Is there a complete gap above band 2 of a square lattice with plane group p4gm?

An atom in the infinite continuum has H = −∇² + V with

V = 8 cos x cos y + 5 (sin 2x sin y − sin x sin 2y) + 4 cos 2x cos 2y − 4 (cos 3x cos y + cos x cos 3y).

Lengths are in units of a/2π and energies of (2πħ/a)²/2m, for a square of side a. Reciprocal vectors G = (h, j) have integer entries, and |G|² = h² + j². Bound Δ = min E₃(k) − max E₂(k), over the whole Brillouin zone of the primitive cell.

Bounds are rounded outwards (lower ones down, upper ones up), and squared distances are rounded up. Percentages and bounds on Δ come from the printed numbers, unless marked “before rounding” or “by slope”.

Term by term V ≥ −(8×1 + 5×2 + 4×1 + 4×2) = −30, and subdividing the cell proves V ≥ v = −15.3. Treated as separate oscillators (uncertified), the wells give no gap above band 2, to the digits shown.

well at (in units of π) | per primitive cell | V | curvatures κ | quanta √(2κ) | lowest level
(0.73, 0.27) | 4 | −15.3 | 20.3, 66.8 | 6.37, 11.6 | −6.3
(0, 0) | 2 | 4.0 | 16.0, 16.0 | 5.66, 5.66 | 9.7

Symmetry and time reversal leave 1/8 of the zone, a triangle with corners Γ = (0, 0), X = (1/2, 0) and M = (1/2, 1/2), where |k|² ≤ 1/2. Plane waves up to a cutoff give upper bounds. On the rest H(k) ≥ d(G) = (|G| − |k|max)² − 15.3. If every d exceeds −7, subtracting Σ V|G⟩⟨G|V/(d + 7) over them (Schur) gives a lower matrix, whose levels below −7 are lower bounds at every k. Where a coarse search puts the edges, the two matrices give:

G² up to | waves | least d | E₂ at Γ | E₃ at Γ
2 | 9 | (√4 − 0.707)² − 15.3 ≈ −13.6 | ≤ −2.772, no lower bound | ≤ −0.767, no lower bound
5 | 21 | (√8 − 0.707)² − 15.3 ≈ −10.8 | ≤ −5.526, no lower bound | ≤ −5.237, no lower bound
13 | 45 | (√16 − 0.707)² − 15.3 ≈ −4.5 | [−9.925, −6.766] | [−9.925, −6.454]
29 | 97 | (√32 − 0.707)² − 15.3 ≈ 9.2 | [−7.281, −7.151] | [−7.119, −7.071]
53 | 177 | (√58 − 0.707)² − 15.3 ≈ 32.4 | [−7.2133, −7.2112] | [−7.0977, −7.0960]
90 | 293 | (√97 − 0.707)² − 15.3 ≈ 68.3 | [−7.212567, −7.212559] | [−7.097091, −7.097071]

With 293 waves, the symmetry points and corners show that Δ ≤ −7.097 + 7.213 = 0.116:

k | levels for V = 0 | lower bands, roughly | E₂ | E₃
Γ | 0, 1 (×4) | −7.22 | [−7.213, −7.212] | [−7.098, −7.097]
X | 1/4 (×2), 5/4 (×4) | −7.22 | [−7.219, −7.218] | [−7.098, −7.097]
M | 1/2 (×4) | −7.22 | [−7.219, −7.217] | [−7.098, −7.097]

In between, use that H(k) − |k|² is affine in k. Cut the domain into six cells and freeze the two lowest states of each centre. Their top Ritz value is at least E₂ and convex in k, so the corners prove E₂ ≤ −7.179:

corners | top Ritz value there
Γ, (1/4, 0), (1/8, 1/8) | −7.194, −7.196, −7.206
(1/8, 1/8), (1/4, 0), (1/4, 1/4) | −7.206, −7.196, −7.197
(1/4, 0), (3/8, 1/8), (1/4, 1/4) | −7.196, −7.209, −7.197
(1/4, 0), X, (3/8, 1/8) | −7.196, −7.200, −7.209
(1/4, 1/4), X, (1/2, 1/4) | −7.179, −7.182, −7.204
(1/4, 1/4), (1/2, 1/4), M | −7.180, −7.203, −7.182

For E₃, cut the domain afresh, and in each cell add to the lower matrix a large multiple of the projector on the centre's two lowest states. That has rank two, so the least eigenvalue μ is still at most E₃. For any point c, μ − |k − c|² is concave in k, so its least value at the corners bounds the whole cell. With rounded entries this gives E₃ ≥ −7.136:

corners | μ there | c | squared distance to c | least difference
Γ, (1/4, 0), (1/4, 1/4) | −7.102, −7.100, −7.102 | (0.12, 0.12) | 0.029, 0.032, 0.034 | −7.136
(1/4, 0), (3/8, 1/8), (1/4, 1/4) | −7.100, −7.098, −7.100 | (0.25, 0.12) | 0.015, 0.016, 0.017 | −7.117
(1/4, 0), X, (3/8, 1/8) | −7.100, −7.100, −7.098 | (0.38, 0) | 0.017, 0.015, 0.016 | −7.117
(1/4, 1/4), X, (1/2, 1/4) | −7.102, −7.102, −7.100 | (0.38, 0.12) | 0.034, 0.029, 0.032 | −7.136
(1/4, 1/4), (1/2, 1/4), (3/8, 3/8) | −7.100, −7.100, −7.098 | (0.38, 0.25) | 0.017, 0.015, 0.016 | −7.117
(3/8, 3/8), (1/2, 1/4), M | −7.098, −7.100, −7.100 | (0.5, 0.38) | 0.016, 0.017, 0.015 | −7.117

Conversely, E₂ ≥ −7.212567 at Γ and E₃ ≤ −7.09710 at M, so Δ ≤ 0.115467. The slack is the distance to that, as a share of its size. Now bisect the worst cell repeatedly, each half keeping its parent's bound if that is better. Here the corner values and distances aren't rounded. For comparison, the last column uses only that √(E + 15.3) has slope at most 1 in k, with at least as many cells.

cells | max E₂ ≤ | min E₃ ≥ | Δ ≥ | slack | time | Δ ≥, by slope
1 + 1 | −7.071 | −7.241 | −0.170 | 247% | 77 ms | −4.136
6 + 6 | −7.179 | −7.134 | 0.045 | 61% | 0.5 s | −2.008
24 + 24 | −7.206 | −7.107 | 0.099 | 14% | 1.9 s | −0.945
100 + 100 | −7.2122 | −7.0994 | 0.1128 | 2.3% | 7.6 s | −0.413
400 + 400 | −7.21255 | −7.09763 | 0.11492 | 0.47% | 30 s | −0.147
400 + 1600 | −7.21255 | −7.09722 | 0.11533 | 0.12% | 110 s | −0.014

So 0.11533 ≤ Δ ≤ 0.115467, and the gap is complete. Before rounding, the cutoff's uncertainty in the two levels behind the upper bound makes up 23% of this interval. Discarding the cells whose bounds rule them out puts the maximum within 0.035 of Γ, up to symmetry.

The same proof at other depths gives:

V scaled by | max E₂ | min E₃ | Δ
0.25 | [−0.390, −0.389] | [0.035, 0.036] | [0.424, 0.426]
0.5 | [−2.333, −2.332] | [−1.997, −1.996] | [0.335, 0.337]
0.75 | [−4.650, −4.649] | [−4.452, −4.450] | [0.197, 0.200]
1 | [−7.212567, −7.21255] | [−7.09722, −7.09710] | [0.11533, 0.115467]